Building Bazley's bound for ¹Σ⁺, ³Σ⁺ and ³Π in BLiH⁷⁺ (line with spacings R and 3R/2, R = 0.8 bohr)

Two electrons move in the continuum around fixed nuclei: Li, H and B lie on a line in that order, with spacings R and 3R/2, where R = 0.8. In atomic units Ĥ = h₁ + h₂ + 1/r₁₂, with h = −∇²/2 − 3/r_Li − 1/r_H − 5/r_B. Energies omit the nuclear repulsion, 3/0.8 + 5/1.2 + 15/2 ≈ 15.417. The point group is C∞v, of whose rotations about the z axis only multiples of 45° are used to sort the states. In each of the sectors ¹Σ⁺ (totally symmetric), ³Σ⁺ and ³Π (transforming like x), the levels are E₀ ≤ E₁ ≤ …, with each multiplet counted once. Which configurations carry the lower bound on E₀?

Bounds are rounded outwards (lower ones down, upper ones up). Gaps and percentages come from the printed numbers.

The states of h below −2.72 are counted by the eigenvalues above 1 of its Birman–Schwinger kernel. Expanding that in 1518 Sturmians, with a bound on the rest, shows that eigenvalue number 18 is at most 0.981, so there are only 17: 7×σ + 4×π + δ. Gaussian orbitals |i⟩ approximate those, and 7×σ + 3×π + δ more, marked °, allow for correlation. Bounds on their residuals prove h ≥ Σ eᵢ|i⟩⟨i| − 2.72(1 − P), where P projects on all 32. These are the main ones used below, with their radius about the centre of charge, their mean inverse distance from each kind of centre (which shows where they sit) and their e:

orbital | √⟨r²⟩ | ⟨1/r_Li⟩ | ⟨1/r_H⟩ | ⟨1/r_B⟩ | e
1σ | 0.862 | 0.50 | 0.84 | 4.99 | −14.844
2σ | 1.17 | 2.75 | 1.52 | 0.58 | −8.476
3σ | 0.948 | 1.24 | 1.49 | 1.17 | −6.326
1π | 1.19 | 0.56 | 0.84 | 1.23 | −5.402
4σ | 1.6 | 0.40 | 0.58 | 1.31 | −4.850
2π | 1.5 | 0.90 | 0.89 | 0.71 | −4.170
5σ | 1.7 | 0.88 | 1.12 | 0.74 | −3.833
3π | 2.3 | 0.44 | 0.56 | 0.61 | −2.905
4π | 2.0 | 0.65 | 0.60 | 0.63 | −2.802
8σ° | 1.4 | 0.50 | 0.81 | 2.12 | −2.339
5π° | 1.5 | 1.32 | 1.03 | 0.91 | −1.871
10σ° | 1.6 | 0.86 | 1.58 | 0.94 | −1.431
6π° | 1.7 | 0.56 | 0.92 | 1.12 | −0.981
7π° | 1.5 | 0.82 | 0.82 | 1.90 | −0.383
13σ° | 0.97 | 1.26 | 1.85 | 3.96 | 4.765
14σ° | 0.99 | 1.96 | 1.92 | 3.05 | 8.741

Without repulsion a configuration has its bare energy, the sum of its e. A state with an electron outside P is only known to lie above −14.844 − 2.72 = −17.564, a ceiling on every bound from these orbitals. Bazley's projection restores part of the repulsion: by Cauchy–Schwarz, 1/r₁₂ is at least the operator that is (Q r₁₂ Q)⁻¹ on a set Q of configurations and 0 elsewhere, so that replacement lowers every level. A bound is set either by an eigenvalue of the matrix inside Q or by something left outside. Q starts from the lowest configuration. Each later step adds the lowest one outside if that holds the bound down, and otherwise the one that gains most at that step. The first few give a certificate: with their bare energies D on a diagonal and a rounded matrix M ≥ Q r₁₂ Q, completing squares in D + M⁻¹ − x leaves as many negative ones as there are eigenvalues below x. That is done with the exact M⁻¹ and shown rounded, without terms under 0.0005, and rounding M and x can leave it a little below the table's row for the same configurations. The conclusions use each table's last row, and not these short certificates.

¹Σ⁺ has 14·15/2 (σ⊗σ) + 7·8/2 (π⊗π) + 2·3/2 (δ⊗δ) = 136 configurations. From above, 128 correlated Gaussians give −26.7218, which leaves 2.9662 to recover from bare (1σ)².

added to Q | its bare energy | bound set by | E₀ ≥ | recovered
(1σ)² | −14.844 − 14.844 = −29.688 | Q's matrix | −27.408 | 76.9%
1σ 4σ | −14.844 − 4.850 = −19.694 | Q's matrix | −27.363 | 78.4%
1σ 8σ° | −14.844 − 2.339 = −17.183 | Q's matrix | −27.312 | 80.1%
1σ 13σ° | −14.844 + 4.765 = −10.079 | Q's matrix | −27.287 | 80.9%
1σ 10σ° | −14.844 − 1.431 = −16.275 | Q's matrix | −27.257 | 82.0%
1σ 14σ° | −14.844 + 8.741 = −6.103 | Q's matrix | −27.227 | 83.0%
1σ 3σ | −14.844 − 6.326 = −21.170 | Q's matrix | −27.199 | 83.9%
all 136 |  | Q's matrix | −26.992 | 90.9%

For the first three, with x = −27.32:

rows of M | rows of M⁻¹, to four decimals | diagonal of D + M⁻¹ − x
0.440  −0.103  −0.069 | 2.3854  0.3045  0.2637 | 0.0174
−0.103  1.103  −0.342 | 0.3045  1.0508  0.3733 | 8.6768
−0.069  −0.342  1.019 | 0.2637  0.3733  1.1245 | 11.2615

The quadratic form is about 11.261(v₃ + 0.023v₁ + 0.033v₂)² + 8.664(v₂ + 0.034v₁)² + 0.0011v₁². Outside Q nothing is below 1σ 2σ at −23.320, so E₀ ≥ −27.32, against the table's −27.312.

³Σ⁺ has 14·13/2 (σ⊗σ) + 7·6/2 (π⊗π) + 2·1/2 (δ⊗δ) = 113 configurations. From above, 256 correlated Gaussians give −22.7421, which leaves 0.5779 to recover from bare 1σ 2σ.

added to Q | its bare energy | bound set by | E₀ ≥ | recovered
1σ 2σ | −14.844 − 8.476 = −23.320 | Q's matrix | −22.785 | 92.6%
1σ 3σ | −14.844 − 6.326 = −21.170 | Q's matrix | −22.769 | 95.3%
1σ 5σ | −14.844 − 3.833 = −18.677 | Q's matrix | −22.766 | 95.9%
2σ 3σ | −8.476 − 6.326 = −14.802 | Q's matrix | −22.764 | 96.2%
2σ 4σ | −8.476 − 4.850 = −13.326 | Q's matrix | −22.763 | 96.4%
2σ 8σ° | −8.476 − 2.339 = −10.815 | Q's matrix | −22.762 | 96.6%
1σ 10σ° | −14.844 − 1.431 = −16.275 | Q's matrix | −22.761 | 96.7%
all 113 |  | Q's matrix | −22.756 | 97.6%

For the first three, with x = −22.767:

rows of M | rows of M⁻¹, to four decimals | diagonal of D + M⁻¹ − x
1.868  −0.321  0.180 | 0.5623  0.1360  −0.0369 | 0.0093
−0.321  1.263  −0.237 | 0.1360  0.8439  0.0939 | 2.4409
0.180  −0.237  1.870 | −0.0369  0.0939  0.5502 | 4.6402

The quadratic form is about 4.640(v₃ − 0.008v₁ + 0.020v₂)² + 2.439(v₂ + 0.056v₁)² + 0.0013v₁². Outside Q nothing is below 1σ 4σ at −19.694, so E₀ ≥ −22.767, against the table's −22.766.

³Π has 14·7 (σ⊗π) + 7·2 (π⊗δ) = 112 configurations. From above, 256 correlated Gaussians give −19.2215, which leaves 1.0245 to recover from bare 1σ 1π.

added to Q | its bare energy | bound set by | E₀ ≥ | recovered
1σ 1π | −14.844 − 5.402 = −20.246 | Q's matrix | −19.333 | 89.1%
1σ 3π | −14.844 − 2.905 = −17.749 | Q's matrix | −19.318 | 90.6%
1σ 2π | −14.844 − 4.170 = −19.014 | Q's matrix | −19.306 | 91.8%
1σ 6π° | −14.844 − 0.981 = −15.825 | Q's matrix | −19.296 | 92.7%
1σ 7π° | −14.844 − 0.383 = −15.227 | Q's matrix | −19.290 | 93.3%
1σ 4π | −14.844 − 2.802 = −17.646 | Q's matrix | −19.281 | 94.2%
1σ 5π° | −14.844 − 1.871 = −16.715 | Q's matrix | −19.273 | 95.0%
all 112 |  | Q's matrix | −19.236 | 98.6%

For the first three, with x = −19.307:

rows of M | rows of M⁻¹, to four decimals | diagonal of D + M⁻¹ − x
1.095  −0.218  −0.286 | 0.9670  0.0857  0.1407 | 0.0280
−0.218  2.067  0.240 | 0.0857  0.4989  −0.0523 | 2.0569
−0.286  0.240  1.820 | 0.1407  −0.0523  0.5785 | 0.8715

The quadratic form is about 2.057(v₂ + 0.042v₁ − 0.025v₃)² + 0.870(v₃ + 0.164v₁)² + 0.0010v₁². Outside Q nothing is below 1σ 4π at −17.646, so E₀ ≥ −19.307, against the table's −19.306.

Taking out of the full Q every configuration with an orbital of one symmetry lowers the bounds by:

orbitals | ¹Σ⁺ | ³Σ⁺ | ³Π
σ | 2.696 (to bare (1σ)²) | 0.564 (to bare 1σ 2σ) | 1.010 (to bare 1σ 1π)
π | 0.059 | 0.001 | 1.010 (to bare 1σ 1π)
δ | 0.001 | under 0.001 | 0.008

The full bounds took 12 s. In the vector that attains each (uncertified), the slack comes from the projected repulsion and from replacing h by e. Those two parts reach from the unrounded bound up to that vector's own true energy, and so need not add up to the gap to the Gaussians' upper bound. That gap is also given relative to the ionization energy (the ion's ground energy, from a separate trial function, less this level's upper bound: −14.842 + 26.721 = 11.879 for ¹Σ⁺, −14.842 + 22.742 = 7.900 for ³Σ⁺, −14.842 + 19.221 = 4.379 for ³Π).

sector | leading weights | true − projected repulsion | ⟨h₁ + h₂⟩ − bare | gap
¹Σ⁺ | (1σ)² 0.992, 1σ 4σ 0.0019, 1σ 3σ 0.0017 | 2.8873 − 2.6108 = 0.2765 | 0.0162 | 0.2702 (2.3%)
³Σ⁺ | 1σ 2σ 0.996, 1σ 3σ 0.0037 | 0.5556 − 0.5552 = 0.0004 | 0.0142 | 0.0139 (0.18%)
³Π | 1σ 1π 0.942, 1σ 2π 0.049, 1σ 3π 0.0045 | 0.9320 − 0.9215 = 0.0105 | 0.0108 | 0.0145 (0.33%)